Boundary terms in a cluster bound for the ionic Hubbard model on a chain with four-rings and six sites per cell at n = 1

Spin-½ electrons move on an infinite one-dimensional lattice with sites A, B, C, D, E and F in each cell. Each cell's bonds, with the far end's cell offset in brackets, are of two types:
  α: A–C, A–E, A–F, B–C, B–E, B–F
  β: A–D, D–B(1)
Coordination numbers are 4 for A and B, and 2 for C, D, E and F.

  H = −Σ_bonds t T_ij + Σ_sites [(U/2) q_i² + ε q_i],

with T_ij = Σ_σ (c†_iσ c_jσ + h.c.) and q_i = n_i − 1. Here t = 1 and U = 4; ε = −0.5 on A and B; ε = 0.5 on C, D, E and F. There is n = 1 electron per site, and e is the ground-state energy per site.

Take the cluster A0 B0 C0 D0 E0, with sites numbered 1 to 5 in that order. Sites are named by position, so B1 is site B of cell 1. Which equalities between the means of equivalent operators raise its lower bound on e most, starting from equal weights?

Bounds are rounded outwards (lower ones down, upper ones up). Gaps and percentages come from the printed numbers.

Averaging a ground state over the lattice's symmetries keeps its energy and gives equivalent terms equal means. The equivalent sites are A ~ B and C ~ E ~ F. So if a cluster operator h has the same total coefficient, for each type of term, as one cell of H − μ Σ q_i, then 6e = ⟨h⟩, which is at least the lowest level λ of h over all sectors of particle number and Sᶻ. Each bound has its own best μ, and a cluster's means refer to a mixture of the lowest states of h with the right density. The cluster has the bonds α 13 15 23 25, β 14. Equal weights give
  h = −1.5(T_13 + T_15 + T_23 + T_25) − 2 T_14 + 2(q_1² + q_2² + q_4²) + 3(q_3² + q_5²) − 0.5(q_1 + q_2) + 0.75(q_3 + q_5) + 0.5 q_4 − μ[(q_1 + q_2 + q_4) + 1.5(q_3 + q_5)],
and e ≥ −0.9009 at μ ≈ 1.45. The largest sector has 100 states. Some of the means that should agree are (uncertified)
  q_1² 0.332, q_2² 0.253;
  q_1 0.078, q_2 0.055;
  T_13 0.556, T_23 1.042.

Upper bounds come from trial states. Uncorrelated sites, filled at random so as to minimize just the on-site terms, have energy 0. A Hartree–Fock state (local spins up to 0.43, a net spin of 0.17 per site) gives e ≤ −0.5646. Matrix-product states of bond dimension 16, 40 and 100 give e ≤ −0.6115, −0.6170 and −0.6173, the last with Sᶻ = 1 per cell. A gap is the distance from a lower bound to −0.6173, relative to the energy 0.6173 gained over the uncorrelated sites.

If operators O₁ and O₂ are equivalent in the lattice, a multiple of O₁ − O₂ may be added to h, and the best one forces ⟨O₁⟩ = ⟨O₂⟩. Below, operators are averaged over the permutations generated by (3 5). We write S_i for the spin at i, X_ij = Σ_σ (c†_iσ c_jσ + h.c.)(n_i,−σ − ½), Y_ij = Σ_σ (c†_iσ c_jσ + h.c.)(n_i,−σ − n_j,−σ)², S_ij = ½ c†_i σ c_j + h.c. (σ being the Pauli matrices) and R_kij = c†_k↑ c†_k↓ (c_i↓ c_j↑ + c_j↓ c_i↑) + h.c. For the five types of operator whose means disagree most, among simple ones on up to three orbitals, imposing just the most violated relation gives
  Y_23 − Y_13, with mean 0.536: e ≥ −0.8522;
  T_23 − T_13, with mean 0.486: e ≥ −0.8649;
  S_1·S_3 − S_2·S_3, with mean 0.239: e ≥ −0.8476;
  q_1² T_23 − q_2² T_13, with mean 0.194: e ≥ −0.8687;
  q_1 T_35 − q_2 T_35, with mean 0.137: e ≥ −0.8797.
Each step below makes such trials and keeps the best, reoptimizing all coefficients. An arrow is a translation, and ~ another symmetry.
step | O₁ | O₂ | their sites | ⟨O₁⟩, ⟨O₂⟩ before | both after | lower bound | its rise as a share of the starting gap
1 | S_1·S_3 | S_2·S_3 | A0 C0 ~ B0 C0 | −0.084, −0.323 | −0.204 | −0.8476 | 19%
2 | q_1² T_23 | q_2² T_13 | A0 B0 C0 ~ B0 A0 C0 | 0.303, 0.175 | 0.267 | −0.8333 | 5.0%
3 | q_1 T_35 | q_2 T_35 | A0 C0 E0 ~ B0 C0 E0 | −0.121, −0.212 | −0.159 | −0.8245 | 3.1%
4 | q_2 T_13 | q_1 T_23 | B0 A0 C0 ~ A0 B0 C0 | 0.158, 0.059 | 0.087 | −0.8194 | 1.8%
5 | Y_23 | Y_13 | B0 C0 ~ A0 C0 | 0.673, 0.647 | 0.659 | −0.8175 | 0.7%
6 | q_2² S_1·S_3 | q_1² S_2·S_3 | B0 A0 C0 ~ A0 B0 C0 | −0.043, −0.052 | −0.048 | −0.8166 | 0.3%
7 | q_1 S_2·S_3 | q_2 S_1·S_3 | A0 B0 C0 ~ B0 A0 C0 | −0.016, −0.023 | −0.019 | −0.8161 | 0.2%
8 | S_1·S_35 | S_2·S_35 | A0 C0 E0 ~ B0 C0 E0 | −0.097, −0.126 | −0.109 | −0.8156 | 0.2%
9 | R_213 | R_123 | B0 A0 C0 ~ A0 B0 C0 | 0.005, −0.007 | −0.001 | −0.8154 | 0.1%
10 | X_32 | X_31 | C0 B0 ~ C0 A0 | −0.031, −0.041 | −0.036 | −0.8153 | 0.04%

At step 2 the largest mismatch, 0.193 between T_23 and T_13, would have gained 0.0076, against 0.0143 for the one kept. Steps 1, 2, 3, 4, 5, 6, 7, 8, 9 and 10 bring in operators that h did not contain. Rounded to three decimals, the final certificate, at μ = 0.349, adds to h
  0.578(S_1·S_3 − S_2·S_3) + 1.325(q_1² T_23 − q_2² T_13) − 0.453(q_1 T_35 − q_2 T_35) + 0.577(q_2 T_13 − q_1 T_23) + 0.866(Y_23 − Y_13) + 2.045(q_2² S_1·S_3 − q_1² S_2·S_3) + 0.865(q_1 S_2·S_3 − q_2 S_1·S_3) + 0.188(S_1·S_35 − S_2·S_35) + 0.22(R_213 − R_123) + 0.13(X_32 − X_31).
With 0, 1, 2, … electrons the lowest levels are about 13.09, 6.35, −1.19, −3.16, −4.892, −4.892, −4.892, −3.11, −0.81, 5.11, 10.91. The proved minimum gives e ≥ −4.8923/6 ≥ −0.8154. A separate certificate, not shown, has less rounded coefficients, and its own minimum over all particle numbers gives −0.8153.

Optimizing the weights of H's terms imposes 3 relations and gives −0.8248. Whole families, with P_ij = c†_i↑ c†_i↓ c_j↓ c_j↑ + h.c., add to that:
family | more relations | lower bound | share of that gap closed
+ S_k·S_ij | 3 | −0.8178 | 3.4%
+ Y_ij | 1 | −0.8181 | 3.2%
+ q_k² S_i·S_j | 3 | −0.8183 | 3.1%
+ S_i·S_j | 1 | −0.8204 | 2.1%
+ q_i² q_j² | 1 | −0.8226 | 1.1%
+ R_kij | 3 | −0.8227 | 1.0%
+ P_ij | 1 | −0.8232 | 0.8%
+ q_k T_ij | 3 | −0.8232 | 0.8%
+ q_i q_j | 1 | −0.8233 | 0.7%
+ X_ij | 3 | −0.8237 | 0.5%
+ q_k² T_ij | 3 | −0.8242 | 0.3%
+ q_i q_j² | 3 | −0.8243 | 0.2%
+ q_k S_i·S_j | 3 | −0.8247 | 0.05%
+ the families on up to two orbitals together | 11 | −0.8155 | 4.5%
+ the families on up to three orbitals together | 30 | −0.8149 | 4.8%
The first eight families' largest mismatches at the optimized weights are S_2·S_35 −0.011 against S_1·S_35 −0.132; Y_23 0.710 against Y_13 0.636; q_2² S_1·S_3 −0.041 against q_1² S_2·S_3 −0.064; S_1·S_3 −0.187 against S_2·S_3 −0.247; q_2² q_3² 0.103 against q_1² q_3² 0.093; R_235 0.162 against R_135 0.144; P_23 0.081 against P_13 0.072; q_1 T_35 −0.153 against q_2 T_35 −0.169.
The family q_k q_i q_j, with one relation, gains next to nothing alone and has no row. The last row took 0.6 s from a warm start, and the ten chosen relations reach 99.5% of its gain over their starting point.

The gap 0.1976 of the best bound splits among the terms of H by the difference of their uncertified means:
term | coefficient per site | mean in the bound | in the best trial state | part of the gap
q_i² on A and B | 2/3 | 0.3118 | 0.2634 | −0.0323
q_i² on C, E and F | 1 | 0.1959 | 0.1320 | −0.0639
q_i² on D | 1/3 | 0.2514 | 0.2099 | −0.0138
T_ij on α bonds | −1 | 0.8711 | 0.6612 | 0.2099
T_ij on β bonds | −1/3 | 1.2025 | 0.9227 | 0.0933
Three smaller terms, not listed, make up 0.0044.

Result: −0.8149 ≤ e ≤ −0.6173, a gap of 32%. The lower bound comes from adding the families on up to three orbitals together, by a separate certificate that is not shown. The best mean-field energy found, −0.5646, is too high by 0.0527 to 0.2503.